Stability against breakup of charges (−2, −4, +3, +3) of masses (10, 10, 3, 1)

Four point charges move in continuous three-dimensional space, with H = Σ pᵢ²/2mᵢ + Σᵢ<ⱼ qᵢqⱼ/rᵢⱼ and ħ = 1. Particles 1 to 4 have charges −2, −4, +3, +3 and masses 10, 10, 3, 1. E is the bottom of the spectrum, at zero total momentum. Labels such as 13 name groups of particles. Is there a bound state, and by how much?

All bounds are rounded outwards (lower ones down, upper ones up). Percentages come from the printed numbers and, except the first trial function's, are rounded down.

By the HVZ theorem the continuum starts at the lowest breakup into two fragments. A trial energy proves binding only against lower bounds on those. A fragment with no attraction counts as 0, and a pair with attraction −g/r and ν = 1/mᵢ + 1/mⱼ has −g²/(2ν). Triples are bounded below by a verified local energy (Barta) or by their pairs. Upper bounds come from Gaussians or from their own breakups. Rounded outwards:
13: g = 6, ν = 13/30, energy [−41.539, −41.538]
14: g = 6, ν = 1.1, energy [−16.364, −16.363]
23: g = 12, ν = 13/30, energy [−166.154, −166.153]
24: g = 12, ν = 1.1, energy [−65.455, −65.454]
123: [−166.375, −166.153], not shown to be below its pair 23
124: [−65.560, −65.454], not shown to be below its pair 24
134: [−41.589, −41.538], not shown to be below its pair 13
234: [−171.655, −171.133], at least 2.9% below its pair 23

The breakups are:
fragments | their charges | energy
14 + 23 | +1, −1 | [−182.518, −182.516]
234 + 1 | +2, −2 | [−171.655, −171.133]
123 + 4 | −3, +3 | [−166.375, −166.153]
13 + 24 | +1, −1 | [−106.994, −106.992]
124 + 3 | −3, +3 | [−65.560, −65.454]
134 + 2 | +4, −4 | [−41.589, −41.538]
12 + 34 | −6, +6 | 0
The lowest is 14 + 23. If the lowest breakup has oppositely charged fragments, their 1/r tail binds them. Here every breakup is of that type. So the system is bound whatever a trial function gives.

A first trial function is exp(−Σ aᵢⱼrᵢⱼ²), with a₁₃ = 0.95, a₁₄ = 8.2, a₂₃ = 220, a₂₄ = 0.66 and the rest zero. Its kinetic energy is (3/2)Σaν ≈ (3/2)(0.95 × 13/30 + 8.2 × 1.1 + 220 × 13/30 + 0.66 × 1.1) ≈ 158.2. Each ⟨1/r⟩ is √(8/(πΩ)), where Ω is the pair's resistance in a network of conductances aᵢⱼ: Ω₁₂ = 0.6424, Ω₁₃ = 0.6414, Ω₁₄ = 0.1164, Ω₂₃ = 0.004538, Ω₂₄ = 0.6631, Ω₃₄ = 0.6625. The potential energy is 8 × 1.991 − 6 × 1.993 − 6 × 4.677 − 12 × 23.69 − 12 × 1.960 + 9 × 1.961 ≈ −314.2. The total, about −156.0, is 15% short of −182.518.

Sums of such Gaussians, with every aᵢⱼ locally optimized as a random search adds terms, under a growing cap on their widths, give in ball arithmetic the upper bounds U. Margins are relative, and rounded down.
Gaussians | U | margin below −182.518 | seconds
1 | −156.2 | −14.5% | 0.02
3 | −180.3 | −1.22% | 0.07
8 | −183.5 | 0.538% | 0.3
20 | −184.741 | 1.21% | 0.9
60 | −185.124 | 1.42% | 2.4
200 | −185.161 | 1.44% | 9.7

U first passes −182.518 with eight Gaussians. The system is bound, by at least 2.64. A separate splitting of H into triples gives E ≥ −191.32, so the binding energy is at most 8.81.

In the last trial state (⟨1/r⟩ is rounded so as to raise the energy, and ⟨r⟩ is uncertified):
pairs | qᵢqⱼ | ⟨1/r⟩ | ⟨r⟩ | ⟨r⟩ of the pair alone
12 | +8 | 3.5115 | 0.360 | –
13 | −6 | 3.5854 | 0.362 | 0.108
14 | −6 | 5.5855 | 0.264 | 0.275
23 | −12 | 27.423 | 0.0550 | 0.0542
24 | −12 | 4.0590 | 0.370 | 0.138
34 | +9 | 3.8220 | 0.375 | –